The magnetization curve of the spin-½ Heisenberg ladder with second-neighbour leg bonds

Each cell n ∈ ℤ has spins aₙ and bₙ of length ½ (ħ = 1), and

H = H₀ − h Sᶻ_total, with H₀ = Σₙ [aₙ·aₙ₊₁ + bₙ·bₙ₊₁ + 0.75 aₙ·bₙ + 0.5 (aₙ·aₙ₊₂ + bₙ·bₙ₊₂)].

Bound M, the ground state's Sᶻ per cell, for h ≥ 0.

Bounds on energies, M and h are rounded outwards (lower ones down, upper ones up). Widths come from the printed bounds.

Let e(h) be the ground-state energy per cell. At h = 0.75, the translates of

K = 0.55 a₂·a₃ + 0.45 a₃·a₄ + 0.45 b₁·b₂ + 0.55 b₂·b₃ + 0.375 a₂·b₂ + 0.375 a₃·b₃ + 0.5 a₂·a₄ + 0.5 b₁·b₃ − 0.35 aᶻ₂ − 0.3 aᶻ₃ − 0.1 aᶻ₄ − 0.1 bᶻ₁ − 0.3 bᶻ₂ − 0.35 bᶻ₃

add up to H. The lowest sectors of K begin at −0.888 for total Sᶻ = −1 (15 states), −1.119 for 0 (20), −1.124 for 1 (15) and −0.651 for 2 (6). So e(0.75) ≥ −1.124.

Below, L ≤ e comes in the same way from clusters of up to nine spins, with the best added operator that cancels between translates. These are separate certificates, which are not printed, and L(0.75) = −0.969 improves on the bound from K. A matrix-product state with ⟨H₀⟩ ≤ ε and magnetization m (both rounded safely) gives e ≤ U = ε − hm, rounded up. Reversing all spins shows that M ≥ 0 for h > 0. A ground state at h is a trial state at h′, so (h′ − h)M ≤ U(h) − L(h′), and the best h′ on each side gives the last column. A cluster certificate proves M = 1 for h > 3.001.

h | ε | m | U | L | proved M
0 | −0.9484 | 0 | −0.9484 | −0.9545 | within ±0.017
0.25 | −0.9484 | 0 | −0.9484 | −0.95491 | 0 to 0.034
0.5 | −0.9484 | 0 | −0.9484 | −0.9567 | 0 to 0.083
0.75 | −0.9483 | 0 | −0.9483 | −0.969 | 0 to 0.27
1 | −0.7478 | 0.25 | −0.9978 | −1.014 | 0.11 to 0.34
1.25 | −0.6904 | 0.2998 | −1.0651 | −1.085 | 0.20 to 0.41
1.5 | −0.6168 | 0.3532 | −1.1466 | −1.167 | 0.26 to 0.48
1.75 | −0.5117 | 0.4177 | −1.2426 | −1.266 | 0.31 to 0.57
2 | −0.3618 | 0.5 | −1.3618 | −1.388 | 0.38 to 0.64
2.25 | −0.1028 | 0.6205 | −1.4989 | −1.525 | 0.46 to 0.72
2.5 | 0.0463 | 0.6836 | −1.6627 | −1.678 | 0.55 to 0.80
2.75 | 0.3631 | 0.8026 | −1.844 | −1.869 | 0.66 to 0.88
3 | 0.93751 | 1 | −2.06249 | −2.06251 | 0.77 to 1
3.25 | 0.9375 | 1 | −2.3125 | −2.3125 | 1

The trial energy −0.9484 exceeds L(0.75) by at most 0.0206, so M ≤ 0.0206/(0.75 − h) below 0.75. For 0 < h ≤ 0.5625, this keeps M within 0 to 0.11. The trial state at h = 0 has, averaged over n, ⟨aₙ·aₙ₊₁⟩ = −0.293, ⟨bₙ·bₙ₊₁⟩ = −0.293, ⟨aₙ·bₙ⟩ = −0.485, ⟨aₙ·aₙ₊₂⟩ = 0.003 and ⟨bₙ·bₙ₊₂⟩ = 0.003.

At h = 0.5, the rows 0 and 0.75 give (−0.9545 + 0.9484)/0.5 ≤ M ≤ (−0.9484 + 0.969)/0.25. That interval depends on the cluster (a run of sites in the order a₁, b₁, a₂, …) as follows.

best of up to three clusters of each length, by the sum of both L | L(0) | L(0.75) | M(0.5) | width, as a part of saturation | time
a₁…b₃ | −1.104 | −1.104 | 0 to 0.63 | 63% | 0.1 s
a₁…a₄ | −0.991 | −1.03 | 0 to 0.33 | 33% | 0.2 s
b₁…a₅ | −0.968 | −0.981 | 0 to 0.14 | 14% | 0.5 s
first table (up to 9 spins) | −0.9545 | −0.969 | 0 to 0.083 | 8.3% | 6 s

The rounded table can't prove an exactly flat plateau, but it limits how wide one can be. A state of magnetization M has ⟨H₀⟩ ≥ L + hM for every row of the first table. To be a ground state it must lie at or below every trial energy, which is possible only between the fields listed here for chosen values of M.

M | ⟨H₀⟩ ≥ | lowest h | highest h
0 | −0.9545 | 0 | (−0.7478 + 0.9545)/0.25 ≤ 0.83
1/2 | −0.388 | (−0.388 + 0.6168)/(0.5 − 0.3532) ≥ 1.55 | (0.0463 + 0.388)/(0.6836 − 0.5) ≤ 2.37